How much frustration a ferromagnet on a five-coordinated tetragonal net survives, J = (−1, −0.25, J₃)

Spins 1/2 sit on an infinite five-coordinated tetragonal net. Its 3D cell has eight sites (A1 to A8), and A4(1,0,0) is A4 shifted by (1,0,0) cells. Each cell's 20 bonds form three symmetry classes:
class 1, J₁ = −1: A1–A2, A1–A4(1,0,0), A2–A3(−1,−1,−1), A3–A4(1,1,0), A5–A7, A5–A8(−1,0,0), A6–A7(0,0,−1), A6–A8 (making chains)
class 2, J₂ = −0.25: A1–A7, A1–A7(0,−1,0), A2–A6(0,−1,0), A2–A6(−1,−1,0), A3–A8, A3–A8(1,1,1), A4–A5, A4–A5(0,0,1) (making chains)
class 3, J₃ > 0: A1–A3, A2–A4, A5–A6, A7–A8(0,1,1) (making dimers)
H = Σ J Sᵢ·Sⱼ counts each bond once, with ħ = 1. Bound J₃*, the largest J₃ at which the fully polarized state is a ground state.

Bounds are rounded outwards (lower ones down, upper ones up), and a tiny safety margin can shift even round values. Gaps and percentages come from the printed bounds.

Let p₁, p₂, p₃ average the singlet projector Π = 1/4 − S·S by class. A cell's energy exceeds the polarized state's by 8p₁ + 2p₂ − 4J₃p₃. Three spins obey aΠ₁₂ + bΠ₂₃ ≥ Π₁₃/(1/a + 1/b) for a, b > 0, like conductances in series. The path A1–A7–A6(0,0,1)–A2(1,1,1)–A3 spans a class-3 bond. Sharing each ferromagnetic coupling among that path's symmetry copies gives 1 to each of its two class-1 bonds and 1/4 to each of its two class-2 bonds. So J₃* ≥ 1/(2 × 1 + 2 × 4) = 1/10.

To test magnons of long wavelength, tilt the spins by small angles proportional to u = 0, −1, 0, 5, 3, −3, 2, −2 on A1, A2, A3, A4, A5, A6, A7, A8, growing by −5, 1 and 5 per cell along the axes. A bond's Π is then proportional to (Δu)², and by class Σ(Δu)² is 4 × 1² = 4, 2 × 1² + 4 × 2² + 2 × 3² = 36 and 2² + 2 × 6² = 76. So J₃* ≤ (4 + 0.25 × 36)/76 = 13/76 < 0.172.

This optimized state lies below the polarized one for J₃ over its entry, by interval arithmetic.
state | J₃* ≤
one magnon, with Bloch phases (1°, 1°, −1°) per cell | 0.169
A search for compact bound states of two, three or four magnons found none that beats one magnon.

Spread the coefficients of 8p₁ + 2p₂ − 4J₃p₃ over a cluster to make an operator W, perhaps with added terms whose weights cancel over equivalent places. If W ≥ 0, then summing its symmetry copies shows that no state lies below the polarized one, so J₃* ≥ J₃. Here are six of 50 clusters tried with tuned weights, each the best trade-off of bound and simplicity in its size range, except V, picked as a weaker contrast:
I, a pentagon with two of its 15 neighbours: A1, A2, A6(0,−1,0), A2(1,0,0), A4(1,0,0), A7(0,−1,−1), A3(0,−1,0)
II, a class-3 bond with four of its eight neighbours and two further sites: A1, A3, A4(1,0,0), A2(1,1,1), A7, A8, A5(1,0,0), A6(0,0,1)
III, a hexagon with four of its 18 neighbours: A1, A3, A8, A6, A5, A7, A2, A4(1,1,0), A1(0,1,0), A3(−1,−1,−1)
IV, a hexagon with six of its 18 neighbours: A1, A3, A8, A6, A5, A7, A2, A4(1,1,0), A4, A2(1,1,0), A1(0,1,0), A3(−1,−1,−1)
V, A1 with its five neighbours and seven further sites: A1, A3, A4(1,0,0), A2, A7, A7(0,−1,0), A8(0,0,1), A6(0,0,1), A2(1,1,1), A5(1,0,1), A6(0,−1,0), A5(0,−1,0), A2(1,0,0)
VI, a hexagon with eight of its 18 neighbours: A1, A3, A8, A6, A5, A7, A2, A4(1,1,0), A4, A2(1,1,0), A1(0,1,0), A3(−1,−1,−1), A2(0,1,0), A4(0,0,−1)
The table has the best J₃ at which a search by Newton's method certified each, to 0.001, with the number of free weights in brackets.
cluster | sites | equal weights | tuned weights | added pair terms | added four-site terms | gap relative to 0.169 | seconds
I | 7 | 0.083 | 0.099 (4) | 0.108 (6) | none free | 36% | 0.3
II | 8 | 0.099 | 0.099 (2) | 0.128 (3) | none free | 24% | 0.8
III | 10 | 0.109 | 0.130 (4) | 0.152 (7) | none free | 10% | 2
IV | 12 | 0.096 | 0.140 (6) | 0.157 (12) | not run | 7.1% | 5
V | 13 | 0.082 | 0.111 (14) | 0.147 (45) | not run | 13% | 48
VI | 14 | 0.121 | 0.141 (8) | 0.159 (19) | not run | 5.9% | 18

At J₃ = 0.14, number the sites of VI from 1 to 14 and share out these weights evenly:
Π, class 1, total 8: 2.65 over 1–7, 2–8; 2.52 over 3–4, 5–6; 2.24 over 7–12, 8–11; 0.59 over 11–13, 12–14
Π, class 2, total 2: 0.74 over 1–6, 2–3; 0.76 over 3–12, 6–11; 0.32 over 4–10, 5–9; 0.18 over 4–13, 5–14
Π, class 3, total −0.56: −0.25 over 1–2; −0.16 over 4–5; −0.15 over 7–9, 8–10
Interval Cholesky factorization proves W ≥ 0.00071 outside the polarized multiplet, where it vanishes, so J₃* ≥ 0.14. The table's 0.141 comes from a separate certificate at that J₃, with the weights tuned to seven decimals.

The best lower bound is the table's entry for VI with added pair terms, whose certificate isn't printed. So 0.159 ≤ J₃* ≤ 0.169. Cluster VI closes 86% of the distance from 0.1 to 0.169. No state tried beats the single magnon's 0.169, but the bounds leave room for one.